# Squares built from the electrons' equations of motion: the π electrons of the molecule O=C1CC(O)=N1 with its C3–C4 bond stretched to 1.70 Å

The molecule C₃H₃NO₂ (SMILES O=C1CC(O)=N1, with its heavy atoms numbered from the left), with its C3–C4 bond stretched from 1.50 to 1.70 Å. Bond lengths in Å: O1–C2 1.19; C4–N 1.29. We keep 6 electrons in 5 atom-centred combinations of RHF/6-31G orbitals, and freeze the other 38. They are 1 = p(O1), 2 = p(C2), 3 = p(C4), 4 = p(O5), 5 = p(N). Only the Coulomb integrals (pp|qq) are kept, and the mean field of the others is included in h. Off-diagonal elements of h that are smaller than 20 millihartree are dropped.

H = Σ h_pq E_pq + ½ Σ (pq|rs) (E_pq E_rs − δ_qr E_ps), where E_pq = a†_p↑ a_q↑ + a†_p↓ a_q↓. It is defined by these rounded integrals, in units of 10 millihartree, with h_pq = h_qp and (pq|rs) = (qp|rs) = (rs|pq). Any others are zero.
h11 = −175, h22 = −172, h33 = −185, h44 = −211, h55 = −186, h12 = −18, h15 = 3, h25 = −13, h34 = −15, h35 = −16, h45 = 2
(11|11) = 82, (11|22) = 38, (11|33) = 16, (11|44) = 12, (11|55) = 21, (22|22) = 66, (22|33) = 25, (22|44) = 16, (22|55) = 33, (33|33) = 65, (33|44) = 35, (33|55) = 35, (44|44) = 80, (44|55) = 21, (55|55) = 72

Proved bounds are rounded outwards, and the gaps between them come from the printed numbers. Means, estimates and other approximate numbers below are rounded one at a time, so a list of them can miss its exact total in the last digit, and one that shows as zero may just be small. The bounds and gains that are used to compare choices come from unrounded coefficients, so a proof with rounded ones can differ from them. Choices that are combined are tuned again together, so their gains do not simply add.

The aim is to bound the lowest energy E of 6 electrons from below, with one pair of squares for each spin orbital. Write a1 = a_1↑, s1↓ = 2 a†_1↓ a_1↓ − 1, z1 = E_11 − 1, T12 = E_12 + E_21 and |A|² = A†A. In these terms,
H = −677 − 47 z1 − 27 z2 − 41.5 z3 − 87 z4 − 40 z5 − 18 T12 + 3 T15 − 13 T25 − 15 T34 − 16 T35 + 2 T45 + 41 z1² + 33 z2² + 32.5 z3² + 40 z4² + 36 z5² + 38 z1 z2 + 16 z1 z3 + 12 z1 z4 + 21 z1 z5 + 25 z2 z3 + 16 z2 z4 + 33 z2 z5 + 35 z3 z4 + 35 z3 z5 + 21 z4 z5

## A trial state

For an upper bound use a Gutzwiller state ψ. Start from the determinant with these molecular orbitals, given as unnormalized combinations of orbitals 1 to 5:
two electrons in each of (1, −1, 10, 50, −6), (25, 11, −2, 0, −1) and (−2, 12, 30, −1, 50)
Expand it in occupations of the original orbitals, and multiply each term by g_p for every doubly occupied p, with g = (0.5, 0.9, 0.75, 0.7, 0.6).
Summing exactly over its determinants gives, after rounding,
⟨z⟩ ≈ (0.33, −0.24, −0.19, 0.86, 0.24), with the variances (0.31, 0.35, 0.36, 0.12, 0.33)
⟨T12⟩ ≈ 1.71, ⟨T15⟩ ≈ −0.29, ⟨T25⟩ ≈ 0.60, ⟨T34⟩ ≈ 0.79, ⟨T35⟩ ≈ 1.62, ⟨T45⟩ ≈ −0.57
and E ≤ −780.08.

## The squares

The commutator [a_p, H] is a sum of hops h_pq a_q, plus a_p times the potential of the other electrons. Take an operator of that form, with adjustable coefficients:
B_p = (φ_p + Δ_p s_p↓) a_p + Σ f_pq a_q, with φ_p = v_p + Σ Λ_pq z_q, and both sums over q ≠ p.
If B_p were exactly [a_p, H − μN], and removing an electron from p and adding one to it each cost a sharp energy w, measured from the chemical potential μ, then w a_p + B_p and w a_p† − B_p† would both annihilate the ground state. Scaling w and B_p together only changes the weight of their squares, so our w needn't be that energy. So let G_p be (|w a_p + B_p|² + |w a_p† − B_p†|²)/4w, plus the same with the spins exchanged. Its terms with six fermion operators cancel, and expanding gives
G_p = w/2 + ½ Σ f_pq (1 − Λ_pq/2w) T_pq + Δ_p (2 z_p² − 1) + (1 + Δ_p/w) φ_p z_p + (Σ f_pq² + Δ_p² + φ_p²)/2w ≥ 0.
We allow an f_pq only where h_pq isn't zero. Then f_pq + f_qp ≈ 2 h_pq would pay for a whole hop, though it is usually best to pay for only part. Each Δ_p takes 2 Δ_p z_p² out of the repulsion, and the constant is least when w² ≈ Σ f_pq² + Δ_p² + v_p². Whatever hopping is left over can still be bounded by filling levels, and whatever repulsion is left over can be dropped, so long as it stays positive.

## Using only each orbital's own repulsion

Begin with every Λ = 0. For charges that add up to zero, the repulsion is at least about 14.2 Σ z², so equal Δ could be at most about 7.1. Tuning all the coefficients numerically, and keeping the best of five attempts after rounding, gives
w1 = 24.8, B1 = (−13.2 + 12.6 s1↓) a1 − 19.8 a2 + 3.1 a5
w2 = 18.7, B2 = (3.7 + 4.4 s2↓) a2 − 14.9 a1 − 10 a5
w3 = 9.5, B3 = (1.6 + 4.5 s3↓) a3 − 4.7 a4 − 6.9 a5
w4 = 21.1, B4 = (−25.2 + 12.2 s4↓) a4 − 10.4 a3 + 4.5 a5
w5 = 29, B5 = (−6.5 + 9.5 s5↓) a5 + 3.6 a1 − 15.5 a2 − 20.9 a3 + 6.2 a4

Expanded and rounded, without the terms that round to zero, these give
G1 ≈ 14.6 − 19.9 z1 − 9.9 T12 + 1.6 T15 + 25.2 z1²
G2 ≈ 14.4 + 4.6 z2 − 7.5 T12 − 5 T25 + 8.8 z2²
G3 ≈ 5.1 + 2.4 z3 − 2.4 T34 − 3.5 T35 + 9 z3²
G4 ≈ 20 − 39.8 z4 − 5.2 T34 + 2.3 T45 + 24.4 z4²
G5 ≈ 19.8 − 8.6 z5 + 1.8 T15 − 7.8 T25 − 10.5 T35 + 3.1 T45 + 19 z5²

What the unrounded G leave is
H − Σ G ≈ −751 − 27.1 z1 − 31.6 z2 − 43.9 z3 − 47.2 z4 − 31.4 z5 − 0.7 T12 − 0.4 T15 − 0.3 T25 − 7.5 T34 − 2.1 T35 − 3.4 T45 + 15.8 z1² + 24.2 z2² + 23.5 z3² + 15.6 z4² + 17 z5² + 38 z1 z2 + 16 z1 z3 + 12 z1 z4 + 21 z1 z5 + 25 z2 z3 + 16 z2 z4 + 33 z2 z5 + 35 z3 z4 + 35 z3 z5 + 21 z4 z5
Exact elimination shows that its quadratic part W(z), before rounding, is nonnegative for charges that add up to zero, so we can drop the square W(z − m), with the tuned centre m = (0.15, 0.12, −0.04, 0.79, −0.02), which has the same sum as z. With the unrounded coefficients, that leaves a constant of at least −701.05 and a matrix of terms in the E_pq whose eigenvalues, rounded down, are −26.28, −10.04, −8.75, −8.67 and −8.56. Filling the lowest gives E ≥ −701.05 − 2·26.28 − 2·10.04 − 2·8.75 = −791.19.

The lower bound is at most 11.11 below the upper bound. Evaluating each nonnegative part in ψ shows where that slack lies.

| part | slack |
| --- | --- |
| G1 | 1.34 |
| G2 | 1.20 |
| G3 | 0.75 |
| G4 | 1.39 |
| G5 | 1.40 |
| the dropped square W(z − m) | 4.27 |
| the one-electron part, above its minimum | 0.76 |

## Adding the other orbitals' charges

The Δ are limited by the patterns of charges on which W nearly vanishes, and it is smallest on about (−0.8, 1.0, 0.0, 0.3, −0.5). These squares make each charge fluctuate, but say nothing about how different charges are correlated, so the bound acts as if they fluctuated together in the cheapest way. A term Λ_pq lets G_p limit the covariance of z_p and z_q, so it should help most where the covariance that the bound assumes is furthest from that in ψ. The table has every pair. The last column is the gain from allowing that pair's two Λ (computed, allowing several squares for each orbital, and not proved).

| pair | covariance that the bound assumes | in ψ | gain |
| --- | --- | --- | --- |
| 1–2 | −0.26 | −0.29 | 0.33 |
| 1–3 | 0.00 | −0.02 | 0.00 |
| 1–4 | −0.08 | 0.00 | 0.34 |
| 1–5 | 0.13 | −0.01 | 0.25 |
| 2–3 | 0.12 | −0.02 | 0.10 |
| 2–4 | 0.05 | 0.00 | 0.04 |
| 2–5 | −0.27 | −0.04 | 0.71 |
| 3–4 | −0.12 | −0.07 | 0.30 |
| 3–5 | −0.25 | −0.24 | 0.40 |
| 4–5 | 0.07 | −0.04 | 0.22 |

A pair can help with others though not alone, so we start from all those in the table, and leave out each in turn, smallest gain first, if 90% of their combined gain remains. With several squares still allowed, all the pairs in the table would together gain about 2.60, and 1–2, 1–4, 2–5, 3–4 and 3–5 alone give 2.50 of that. Tuning again as before, with just one G for each orbital, gives
w1 = 29.8, B1 = (−17 + 18.1 s1↓ + 11.5 z2 + 2.2 z4) a1 − 18.9 a2 + 3.3 a5
w2 = 27.3, B2 = (5.3 + 8.5 s2↓ + z1 + 0.8 z5) a2 − 21.1 a1 − 13.9 a5
w3 = 18, B3 = (−6.2 + 10.4 s3↓ + 11.7 z4 + 4.7 z5) a3 − 5.8 a4 − 11.3 a5
w4 = 28.2, B4 = (−34.7 + 17.2 s4↓ + 1.5 z1 + 2.2 z3) a4 − 13.1 a3 + 5.6 a5
w5 = 25, B5 = (−5.6 + 9.4 s5↓ + 1.3 z2 − 0.1 z3) a5 + 2.7 a1 − 12.6 a2 − 18.1 a3 + 5 a4

Expanded and rounded, without the terms that round to zero, these give
G1 ≈ 13.3 − 27.3 z1 − 6.6 z2 − 1.3 z4 − 7.6 T12 + 1.7 T15 + 36.2 z1² + 2.2 z2² + 0.1 z4² + 18.5 z1 z2 + 3.5 z1 z4 + 0.8 z2 z4
G2 ≈ 18.7 + 0.2 z1 + 7 z2 + 0.2 z5 − 10.4 T12 − 6.8 T25 + 17 z2² + 1.3 z1 z2 + z2 z5
G3 ≈ 7.2 − 9.8 z3 − 4 z4 − 1.6 z5 − 2 T34 − 4.9 T35 + 20.8 z3² + 3.8 z4² + 0.6 z5² + 18.5 z3 z4 + 7.4 z3 z5 + 3.1 z4 z5
G4 ≈ 27.1 − 1.8 z1 − 2.7 z3 − 55.9 z4 − 6.3 T34 + 2.8 T45 + 0.1 z3² + 34.4 z4² + 0.1 z1 z3 + 2.4 z1 z4 + 3.5 z3 z4
G5 ≈ 15.9 − 0.3 z2 − 7.7 z5 + 1.4 T15 − 6.1 T25 − 9.1 T35 + 2.5 T45 + 18.8 z5² + 1.8 z2 z5 − 0.1 z3 z5

What the unrounded G leave is
H − Σ G ≈ −759.1 − 18 z1 − 27.1 z2 − 29 z3 − 25.9 z4 − 30.8 z5 − 6.7 T34 − 2 T35 − 3.3 T45 + 4.7 z1² + 13.7 z2² + 11.6 z3² + 1.7 z4² + 16.6 z5² + 18.2 z1 z2 + 15.9 z1 z3 + 6 z1 z4 + 21 z1 z5 + 25 z2 z3 + 15.2 z2 z4 + 30.2 z2 z5 + 13 z3 z4 + 27.7 z3 z5 + 17.9 z4 z5
Exact elimination shows that its quadratic part W(z), before rounding, is nonnegative for charges that add up to zero, so we can drop the square W(z − m), with the tuned centre m = (0.21, 0.19, 0.13, 0.39, 0.08), which has the same sum as z. With the unrounded coefficients, that leaves a constant of at least −717.83 and a matrix of terms in the E_pq whose eigenvalues, rounded down, are −22.45, −6.5, −6.48, −6.46 and −6.41. Filling the lowest gives E ≥ −717.83 − 2·22.45 − 2·6.5 − 2·6.48 = −788.69.

The lower bound is at most 8.61 below the upper bound. Evaluating each nonnegative part in ψ shows where that slack lies.

| part | slack |
| --- | --- |
| G1 | 1.65 |
| G2 | 1.66 |
| G3 | 1.29 |
| G4 | 1.89 |
| G5 | 1.18 |
| the dropped square W(z − m) | 0.34 |
| the one-electron part, above its minimum | 0.59 |
| rounding of the total and of the rows above | 0.01 |

## Result

So −788.69 ≤ E ≤ −780.08 is proved for this Hamiltonian. The window is 8.61 wide (about 86 millihartree). Diagonalizing in floating point gives E ≈ −780.50, which isn't part of the proof.

# The same method for the out-of-plane π electrons of cis-hex-3-ene-1,5-diyne with its C5–C6 bond stretched to 2.75 Å

cis-hex-3-ene-1,5-diyne (C₆H₄, SMILES C#C/C=C\C#C, with its heavy atoms numbered from the left), with its C5–C6 bond stretched from 1.20 to 2.75 Å. Bond lengths in Å: C1–C2 1.20; C3–C4 1.34. We keep 6 electrons in 6 atom-centred combinations of RHF/6-31G orbitals, and freeze the other 34. They are 1 = p(C1), 2 = p(C2), 3 = p(C3), 4 = p(C4), 5 = p(C5), 6 = p(C6). Only the Coulomb integrals (pp|qq) are kept, and the mean field of the others is included in h. Off-diagonal elements of h that are smaller than 20 millihartree are dropped.

H = Σ h_pq E_pq + ½ Σ (pq|rs) (E_pq E_rs − δ_qr E_ps), where E_pq = a†_p↑ a_q↑ + a†_p↓ a_q↓. It is defined by these rounded integrals, in units of 10 millihartree, with h_pq = h_qp and (pq|rs) = (qp|rs) = (rs|pq). Any others are zero.
h11 = −128, h22 = −154, h33 = −157, h44 = −156, h55 = −143, h66 = −102, h12 = −19, h13 = 3, h23 = −14, h34 = −15, h35 = 2, h45 = −13, h56 = −2
(11|11) = 63, (11|22) = 35, (11|33) = 19, (11|44) = 14, (11|55) = 14, (11|66) = 10, (22|22) = 65, (22|33) = 33, (22|44) = 21, (22|55) = 17, (22|66) = 11, (33|33) = 63, (33|44) = 33, (33|55) = 20, (33|66) = 10, (44|44) = 64, (44|55) = 32, (44|66) = 13, (55|55) = 60, (55|66) = 19, (66|66) = 56

The aim is to bound the lowest energy E of 6 electrons from below, with one pair of squares for each spin orbital. Write a1 = a_1↑, s1↓ = 2 a†_1↓ a_1↓ − 1, z1 = E_11 − 1, T12 = E_12 + E_21 and |A|² = A†A. In these terms,
H = −539 − 4.5 z1 − 4.5 z2 − 10.5 z3 − 11 z4 − 11 z5 − 11 z6 − 19 T12 + 3 T13 − 14 T23 − 15 T34 + 2 T35 − 13 T45 − 2 T56 + 31.5 z1² + 32.5 z2² + 31.5 z3² + 32 z4² + 30 z5² + 28 z6² + 35 z1 z2 + 19 z1 z3 + 14 z1 z4 + 14 z1 z5 + 10 z1 z6 + 33 z2 z3 + 21 z2 z4 + 17 z2 z5 + 11 z2 z6 + 33 z3 z4 + 20 z3 z5 + 10 z3 z6 + 32 z4 z5 + 13 z4 z6 + 19 z5 z6

## A trial state

For an upper bound use a Gutzwiller state ψ. Start from the determinant with these molecular orbitals, given as unnormalized combinations of orbitals 1 to 6:
two electrons in each of (−7, 6, 47, 50, 37, −15), (50, 39, 13, −2, −6, 6) and (−1, −2, −3, 9, 21, 50)
Expand it in occupations of the original orbitals, and multiply each term by g_p for every doubly occupied p, with g = (0.5, 0.95, 0.55, 0.75, 0.45, 0.05).
Summing exactly over its determinants gives, after rounding,
⟨z⟩ ≈ (−0.02, 0.02, −0.01, 0.01, 0.00, 0.00), with the variances (0.32, 0.35, 0.28, 0.33, 0.18, 0.03)
⟨T12⟩ ≈ 1.78, ⟨T13⟩ ≈ −0.02, ⟨T23⟩ ≈ 0.58, ⟨T34⟩ ≈ 1.39, ⟨T35⟩ ≈ −0.03, ⟨T45⟩ ≈ 1.10, ⟨T56⟩ ≈ 0.51
and E ≤ −593.16.

## Using only each orbital's own repulsion

Begin with every Λ = 0. For charges that add up to zero, the repulsion is at least about 11.4 Σ z², so equal Δ could be at most about 5.7. Tuning all the coefficients numerically, and keeping the best of five attempts after rounding, gives
w1 = 14.9, B1 = (1.1 + 9.1 s1↓) a1 − 11.8 a2 + 0.4 a3
w2 = 15.8, B2 = (0.4 + 4.2 s2↓) a2 − 12.5 a1 − 8.7 a3
w3 = 12.1, B3 = (−0.8 + 5.7 s3↓) a3 + 0.4 a1 − 6.7 a2 − 8.2 a4 + 1.1 a5
w4 = 17.2, B4 = (−0.2 + 5.2 s4↓) a4 − 11.7 a3 − 11.5 a5
w5 = 11.3, B5 = (−0.3 + 7.7 s5↓) a5 + a3 − 7.6 a4 − 3.3 a6
w6 = 2.4, B6 = (2.3 s6↓) a6 − 0.7 a5

Expanded and rounded, without the terms that round to zero, these give
G1 ≈ 5.8 + 1.8 z1 − 5.9 T12 + 0.2 T13 + 18.2 z1²
G2 ≈ 11.6 + 0.5 z2 − 6.3 T12 − 4.4 T23 + 8.4 z2²
G3 ≈ 6.4 − 1.2 z3 + 0.2 T13 − 3.4 T23 − 4.1 T34 + 0.6 T35 + 11.4 z3²
G4 ≈ 12 − 0.3 z4 − 5.9 T34 − 5.8 T45 + 10.4 z4²
G5 ≈ 3.7 − 0.5 z5 + 0.5 T35 − 3.8 T45 − 1.7 T56 + 15.4 z5²
G6 ≈ 0.1 − 0.4 T56 + 4.6 z6²

What the unrounded G leave is
H − Σ G ≈ −578.6 − 6.3 z1 − 5 z2 − 9.3 z3 − 10.7 z4 − 10.5 z5 − 11 z6 − 6.9 T12 + 2.6 T13 − 6.3 T23 − 5.1 T34 + T35 − 3.5 T45 + 13.3 z1² + 24.1 z2² + 20.1 z3² + 21.6 z4² + 14.6 z5² + 23.4 z6² + 35 z1 z2 + 19 z1 z3 + 14 z1 z4 + 14 z1 z5 + 10 z1 z6 + 33 z2 z3 + 21 z2 z4 + 17 z2 z5 + 11 z2 z6 + 33 z3 z4 + 20 z3 z5 + 10 z3 z6 + 32 z4 z5 + 13 z4 z6 + 19 z5 z6
Exact elimination shows that its quadratic part W(z), before rounding, is nonnegative for charges that add up to zero, so we can drop the square W(z − m), with the tuned centre m = (−0.04, −0.02, 0.04, 0.01, 0.01, 0), which has the same sum as z. With the unrounded coefficients, that leaves a constant of at least −526.88 and a matrix of terms in the E_pq whose eigenvalues, rounded down, are −16.66, −13.24, −10.9, −10.86, −4.6 and 4.43. Filling the lowest gives E ≥ −526.88 − 2·16.66 − 2·13.24 − 2·10.9 = −608.48.

The lower bound is at most 15.32 below the upper bound.

| part | slack |
| --- | --- |
| G1 | 1.18 |
| G2 | 0.93 |
| G3 | 1.91 |
| G4 | 0.96 |
| G5 | 1.45 |
| G6 | 0.08 |
| the dropped square W(z − m) | 5.70 |
| the one-electron part, above its minimum | 3.09 |
| rounding of the total and of the rows above | 0.02 |

## Adding the other orbitals' charges

The Δ are limited by the patterns of charges on which W nearly vanishes, and it is smallest on about (−1.0, 1.0, −0.5, 0.2, 0.1, 0.1). The table has the ten pairs with the largest (pp|qq) + |h_pq|, and we try no others. The last column is the gain from allowing that pair's two Λ (computed, allowing several squares for each orbital, and not proved).

| pair | covariance that the bound assumes | in ψ | gain |
| --- | --- | --- | --- |
| 1–2 | −0.27 | −0.29 | 0.87 |
| 1–3 | 0.22 | −0.01 | 1.14 |
| 1–4 | −0.25 | −0.01 | 0.59 |
| 2–3 | −0.31 | −0.04 | 1.18 |
| 2–4 | 0.35 | −0.01 | 0.87 |
| 2–5 | −0.23 | −0.01 | 0.53 |
| 3–4 | −0.30 | −0.18 | 1.16 |
| 3–5 | 0.20 | −0.04 | 1.13 |
| 4–5 | −0.23 | −0.12 | 0.83 |
| 5–6 | −0.06 | −0.01 | 0.30 |

A pair can help with others though not alone, so we start from all those in the table, and leave out each in turn, smallest gain first, if 90% of their combined gain remains. With several squares still allowed, all the pairs in the table would together gain about 4.07, and 1–3, 2–3, 2–4, 3–4 and 3–5 alone give 3.70 of that. Tuning again as before, with just one G for each orbital, gives
w1 = 10.2, B1 = (0.9 + 6.3 s1↓ − 2 z3) a1 − 8 a2 + 0.5 a3
w2 = 25.9, B2 = (0.4 + 7.8 s2↓ + 4 z3 + 1.8 z4) a2 − 20.4 a1 − 13.1 a3
w3 = 20.1, B3 = (−1.1 + 10.9 s3↓ + 2.6 z1 + 5.6 z2 + 3.8 z4 − 2 z5) a3 + 0.8 a1 − 9.5 a2 − 12.2 a4 + 2.2 a5
w4 = 27.9, B4 = (−0.3 + 9.5 s4↓ + 1.4 z2 + 5.5 z3) a4 − 16.9 a3 − 18.9 a5
w5 = 6.5, B5 = (−0.1 + 4.5 s5↓ − 1.2 z3) a5 + 0.7 a3 − 4.4 a4 − 1.3 a6
w6 = 13.4, B6 = (−0.2 + 13.1 s6↓) a6 − 2.7 a5

Expanded and rounded, without the terms that round to zero, these give
G1 ≈ 3.9 + 1.5 z1 − 0.2 z3 − 4 T12 + 0.3 T13 + 12.6 z1² + 0.2 z3² − 3.2 z1 z3
G2 ≈ 17.7 + 0.5 z2 + 0.1 z3 − 10.2 T12 − 6 T23 + 15.6 z2² + 0.3 z3² + 0.1 z4² + 5.2 z2 z3 + 2.3 z2 z4 + 0.3 z3 z4
G3 ≈ 8.2 − 0.1 z1 − 0.3 z2 − 1.7 z3 − 0.2 z4 + 0.1 z5 + 0.4 T13 − 4.1 T23 − 5.5 T34 + 1.2 T35 + 0.2 z1² + 0.8 z2² + 21.8 z3² + 0.4 z4² + 0.1 z5² + 0.7 z1 z2 + 4 z1 z3 + 0.5 z1 z4 − 0.3 z1 z5 + 8.6 z2 z3 + 1.1 z2 z4 − 0.6 z2 z5 + 5.9 z3 z4 − 3.1 z3 z5 − 0.4 z4 z5
G4 ≈ 17.6 − 0.1 z3 − 0.4 z4 − 7.6 T34 − 9.5 T45 + 0.5 z3² + 19 z4² + 0.3 z2 z3 + 1.9 z2 z4 + 7.4 z3 z4
G5 ≈ 2 − 0.2 z5 + 0.4 T35 − 2.2 T45 − 0.7 T56 + 0.1 z3² + 9 z5² − 2 z3 z5
G6 ≈ 0.3 − 0.4 z6 − 1.4 T56 + 26.2 z6²

What the unrounded G leave is
H − Σ G ≈ −588.7 − 5.8 z1 − 4.7 z2 − 8.6 z3 − 10.4 z4 − 10.9 z5 − 10.6 z6 − 4.8 T12 + 2.4 T13 − 3.9 T23 − 1.9 T34 + 0.5 T35 − 1.4 T45 + 18.7 z1² + 16.1 z2² + 8.5 z3² + 12.6 z4² + 20.9 z5² + 1.8 z6² + 34.3 z1 z2 + 18.2 z1 z3 + 13.5 z1 z4 + 14.3 z1 z5 + 10 z1 z6 + 18.9 z2 z3 + 15.7 z2 z4 + 17.6 z2 z5 + 11 z2 z6 + 19.5 z3 z4 + 25.1 z3 z5 + 10 z3 z6 + 32.4 z4 z5 + 13 z4 z6 + 19 z5 z6
Exact elimination shows that its quadratic part W(z), before rounding, is nonnegative for charges that add up to zero, so we can drop the square W(z − m), with the tuned centre m = (−0.04, −0.03, 0.05, 0.01, 0.01, 0), which has the same sum as z. With the unrounded coefficients, that leaves a constant of at least −536.73 and a matrix of terms in the E_pq whose eigenvalues, rounded down, are −12.47, −11.31, −10.52, −10.52, −7.84 and 0.64. Filling the lowest gives E ≥ −536.73 − 2·12.47 − 2·11.31 − 2·10.52 = −605.33.

The lower bound is at most 12.17 below the upper bound.

| part | slack |
| --- | --- |
| G1 | 0.92 |
| G2 | 1.35 |
| G3 | 3.18 |
| G4 | 1.63 |
| G5 | 0.97 |
| G6 | 0.49 |
| the dropped square W(z − m) | 1.89 |
| the one-electron part, above its minimum | 1.74 |

## Result

So −605.33 ≤ E ≤ −593.16 is proved for this Hamiltonian. The window is 12.17 wide (about 122 millihartree). Diagonalizing in floating point gives E ≈ −594.55, which isn't part of the proof.